Proving Temple's hypothesis for ¹Σg⁺, ³Σu⁺ and ¹Σu⁺ in two electrons on charges 3/2, 1/2 and 3/2 (line, R = 2.5 bohr)

Two electrons move in the continuum around fixed point charges: X(1), X(2) and X(3) lie on a line in that order, with spacing R, where R = 2.5. In atomic units Ĥ = h₁ + h₂ + 1/r₁₂, with h = −∇²/2 − (3/2)/r_X(1) − (1/2)/r_X(2) − (3/2)/r_X(3). Energies omit the Coulomb energy among the centres, 2·(3/4)/2.5 + (9/4)/5 = 1.05. The point group is D∞h, of whose rotations about the z axis only multiples of 45° are used to sort the states. In each of the sectors ¹Σg⁺ (totally symmetric), ³Σu⁺ (transforming like z) and ¹Σu⁺, the levels are E₀ ≤ E₁ ≤ …, with each multiplet counted once. How much repulsion must a bound on E₁ keep for Temple's inequality to bound E₀?

Bounds are rounded outwards (lower ones and ρ down, upper ones up). Gaps and widths come from the printed numbers, and the gaps are rounded up.

For a normalized ψ of K symmetrized correlated Gaussians, λ = ⟨Ĥ⟩ is an upper bound and r = (Ĥ − λ)ψ is the residual. If λ < ρ ≤ E₁, then (Ĥ − E₀)(Ĥ − ρ) ≥ 0, which gives Temple's E₀ ≥ λ − ‖r‖²/(ρ − λ). Even with half its kinetic energy, h is certified to stay above −3.3. So with T the electrons' kinetic energy and any s > 0, Ĥ + c ≥ (T + s)/2 for c = 6.6 + s/2. Dividing the product by Ĥ + c discounts the residual's short wavelengths, and gives the weighted bound E₀ ≥ λ − μ(ρ + c)/(ρ − λ) for a certified μ ≥ 2⟨r|(T + s)⁻¹|r⟩. Both norms are rounded up far enough to cover the rounding of λ.

The states of h below −0.4 are counted by the eigenvalues above 1 of its Birman–Schwinger kernel. Expanding that in 1155 Sturmians, with a bound on the rest, shows that eigenvalue number 18 is at most 0.956, so there are only 17: 4×σg + 3×σu + 3×πu + πg + δg. Gaussian orbitals |i⟩ approximate those, and 3×σg + πg + 2×σu + δg + 2×πu more, marked °, allow for correlation. Bounds on their residuals prove h ≥ Σ eᵢ|i⟩⟨i| − 0.4(1 − P), where P projects on all 30. These are the main ones used below, with their radius about the centre of charge, their mean inverse distance from each kind of centre (which shows where they sit) and their e:

orbital | √⟨r²⟩ | ⟨1/r_X(1)⟩ | ⟨1/r_X(2)⟩ | e
1σg | 2.58 | 0.82 | 0.45 | −1.6499
1σu | 2.67 | 0.86 | 0.41 | −1.6226
2σg | 2.12 | 0.46 | 0.79 | −1.0235
3σg | 4.4 | 0.29 | 0.30 | −0.6485
2σu | 4.9 | 0.30 | 0.26 | −0.6044
3σu | 3.6 | 0.38 | 0.36 | −0.5302
4σg | 5.3 | 0.25 | 0.30 | −0.4810
4σu° | 4.5 | 0.41 | 0.36 | −0.2781
5σu° | 3.9 | 0.77 | 0.36 | −0.2057

Without repulsion a configuration has its bare energy, the sum of its e. A state with an electron outside P is only known to lie above −1.6499 − 0.4 = −2.0499, a ceiling on every bound from these orbitals. Bazley's projection restores part of the repulsion: by Cauchy–Schwarz, 1/r₁₂ is at least the operator that is (Q r₁₂ Q)⁻¹ on a set Q of configurations and 0 elsewhere, so that replacement lowers every level. A bound is set either by an eigenvalue of the matrix inside Q or by something left outside. Q starts from the lowest two configurations. Each later step adds the lowest one outside if that holds the bound down, and otherwise the one that gains most at that step. The first few give a certificate: with their bare energies D on a diagonal and a rounded matrix M ≥ Q r₁₂ Q, completing squares in D + M⁻¹ − x leaves as many negative ones as there are eigenvalues below x. That is done with the exact M⁻¹ and shown rounded, without terms under 0.0005, and rounding M and x can leave it a little below the table's row for the same configurations. The conclusions use each table's last row, and not these short certificates. Each table also shows how far below λ the two bounds on E₀ fall with that ρ, rounded up.

¹Σg⁺ has 7·8/2 (σg⊗σg) + 5·6/2 (σu⊗σu) + 5·6/2 (πu⊗πu) + 2·3/2 (πg⊗πg) + 2·3/2 (δg⊗δg) = 64 configurations. With K = 128 (17 s), λ = −3.06109120, ‖r‖² = 0.0267, s = 2, c = 7.6 and μ = 5.57×10⁻⁷.

added to Q | its bare energy | ρ set by | ρ | ρ − λ | Temple gap | weighted gap
nothing |  | (1σu)² | −3.246 | −0.18490880 | no bound | no bound
(1σg)² | −1.6499 − 1.6499 = −3.2998 | Q's matrix | −2.983 | 0.07809120 | 0.342 | 0.00003294
(1σu)² | −1.6226 − 1.6226 = −3.2452 | 1σg 2σg | −2.674 | 0.38709120 | 0.0690 | 0.00000709
1σg 2σg | −1.6499 − 1.0235 = −2.6734 | Q's matrix | −2.609 | 0.45209120 | 0.0591 | 0.00000615
(2σg)² | −1.0235 − 1.0235 = −2.0470 | Q's matrix | −2.605 | 0.45609120 | 0.0586 | 0.00000611
1σu 2σu | −1.6226 − 0.6044 = −2.2270 | Q's matrix | −2.601 | 0.46009120 | 0.0581 | 0.00000606
1σg 3σg | −1.6499 − 0.6485 = −2.2984 | Q's matrix | −2.597 | 0.46409120 | 0.0576 | 0.00000601
all 64 |  | Q's matrix | −2.558 | 0.50309120 | 0.0531 | 0.00000559

In this order it takes one configuration to lift ρ above λ. For the first three, with x = −2.612:

rows of M | rows of M⁻¹, to four decimals | diagonal of D + M⁻¹ − x
3.16  −1.69  0.24 | 0.4411  0.2367  0.0249 | −0.2467
−1.69  3.23  −0.76 | 0.2367  0.4564  0.0977 | −0.1768
0.24  −0.76  2.97 | 0.0249  0.0977  0.3597 | 0.2983

The quadratic form is about 0.298(v₃ + 0.084v₁ + 0.327v₂)² − 0.249(v₁ − 0.919v₂)² + 0.0012v₂². Outside Q nothing is below 1σg 3σg at −2.2984, so E₁ ≥ −2.612, against the table's −2.609.

³Σu⁺ has 7·5 (σg⊗σu) + 5·2 (πu⊗πg) = 45 configurations. With K = 128 (14 s), λ = −3.05996252, ‖r‖² = 0.0273, s = 2, c = 7.6 and μ = 3.98×10⁻⁷.

added to Q | its bare energy | ρ set by | ρ | ρ − λ | Temple gap | weighted gap
nothing |  | 1σu 2σg | −2.647 | 0.41296252 | 0.0662 | 0.00000478
1σg 1σu | −1.6499 − 1.6226 = −3.2725 | 1σu 2σg | −2.647 | 0.41296252 | 0.0662 | 0.00000478
1σu 2σg | −1.6226 − 1.0235 = −2.6461 | Q's matrix | −2.334 | 0.72596252 | 0.0377 | 0.00000289
2σg 2σu | −1.0235 − 0.6044 = −1.6279 | Q's matrix | −2.330 | 0.72996252 | 0.0374 | 0.00000288
2σg 4σu° | −1.0235 − 0.2781 = −1.3016 | Q's matrix | −2.327 | 0.73296252 | 0.0373 | 0.00000287
1σg 3σu | −1.6499 − 0.5302 = −2.1801 | Q's matrix | −2.324 | 0.73596252 | 0.0371 | 0.00000286
2σg 3σu | −1.0235 − 0.5302 = −1.5537 | Q's matrix | −2.321 | 0.73896252 | 0.0370 | 0.00000285
all 45 |  | Q's matrix | −2.312 | 0.74796252 | 0.0365 | 0.00000282

Dropping the repulsion already gives ρ > λ. For the first three, with x = −2.332:

rows of M | rows of M⁻¹, to four decimals | diagonal of D + M⁻¹ − x
4.89  −0.68  0.00 | 0.2106  0.0436  0.0042 | −0.7299
−0.68  3.33  −0.49 | 0.0436  0.3136  0.0302 | −0.0005
0.00  −0.49  5.09 | 0.0042  0.0302  0.1994 | 0.9035

The quadratic form is about 0.903(v₃ + 0.005v₁ + 0.033v₂)² − 0.730(v₁ − 0.060v₂)² + 0.0011v₂². Outside Q nothing is below 1σu 3σg at −2.2711, so E₁ ≥ −2.332, against the table's −2.330.

¹Σu⁺ has 7·5 (σg⊗σu) + 5·2 (πu⊗πg) = 45 configurations. With K = 256 (50 s), λ = −2.5289306, ‖r‖² = 0.0185, s = 2, c = 7.6 and μ = 7.74×10⁻⁷.

added to Q | its bare energy | ρ set by | ρ | ρ − λ | Temple gap | weighted gap
nothing |  | 1σu 2σg | −2.647 | −0.1180694 | no bound | no bound
1σg 1σu | −1.6499 − 1.6226 = −3.2725 | Q's matrix | −2.606 | −0.0770694 | no bound | no bound
1σu 2σg | −1.6226 − 1.0235 = −2.6461 | 1σu 3σg | −2.272 | 0.2569306 | 0.0721 | 0.0000161
1σu 3σg | −1.6226 − 0.6485 = −2.2711 | Q's matrix | −2.268 | 0.2609306 | 0.0710 | 0.0000159
1σg 3σu | −1.6499 − 0.5302 = −2.1801 | Q's matrix | −2.262 | 0.2669306 | 0.0694 | 0.0000155
1σg 5σu° | −1.6499 − 0.2057 = −1.8556 | Q's matrix | −2.258 | 0.2709306 | 0.0683 | 0.0000153
1σu 4σg | −1.6226 − 0.4810 = −2.1036 | Q's matrix | −2.255 | 0.2739306 | 0.0676 | 0.0000152
all 45 |  | Q's matrix | −2.237 | 0.2919306 | 0.0634 | 0.0000143

In this order it takes two configurations to lift ρ above λ. For the first three, with x = −2.269:

rows of M | rows of M⁻¹, to four decimals | diagonal of D + M⁻¹ − x
1.501  −0.393  −0.239 | 0.6954  0.0914  0.0327 | −0.3081
−0.393  2.951  0.107 | 0.0914  0.3512  −0.0033 | −0.0259
−0.239  0.107  4.784 | 0.0327  −0.0033  0.2107 | 0.2086

The quadratic form is about −0.308(v₁ − 0.297v₂ − 0.106v₃)² + 0.212(v₃ + 0.030v₂)² + 0.0010v₂². Outside Q nothing is below 1σg 2σu at −2.2543, so E₁ ≥ −2.269, against the table's −2.268.

Below, E₀ is enclosed by λ and the smallest gap. Separate Ritz calculations bound E₁ from above. The width of E₀'s enclosure is given relative to the ionization energy (the ion's ground energy, from a separate trial function, less this level's upper bound: −1.650 + 3.061 = 1.411 for ¹Σg⁺, −1.650 + 3.059 = 1.409 for ³Σu⁺, −1.650 + 2.528 = 0.878 for ¹Σu⁺).

sector | leading configurations of E₀ → E₁ (uncertified) | E₀ | width | E₁ | E₁ − E₀
¹Σg⁺ | (1σg)² (54%) → (1σu)² (40%) | [−3.06109679, −3.06109120] | 0.00040% | [−2.558, −2.520] | [0.503, 0.542]
³Σu⁺ | 1σg 1σu (over 99%) → 1σu 2σg (95%) | [−3.05996534, −3.05996252] | 0.00020% | [−2.312, −2.307] | [0.747, 0.753]
¹Σu⁺ | 1σg 1σu (77%) → 1σu 2σg (68%) | [−2.5289449, −2.5289306] | 0.0016% | [−2.237, −2.209] | [0.291, 0.320]

The second Ritz value of ψ's Gaussians, −2.303 in ³Σu⁺, is above E₁ and would be a false ρ. The lowest triplet is ³Σu⁺, as the same methods give ³Σg⁺ ≥ −2.3383, ³Πu ≥ −2.1798, ³Πg ≥ −2.1589 and at least −2.0499 in every other sector.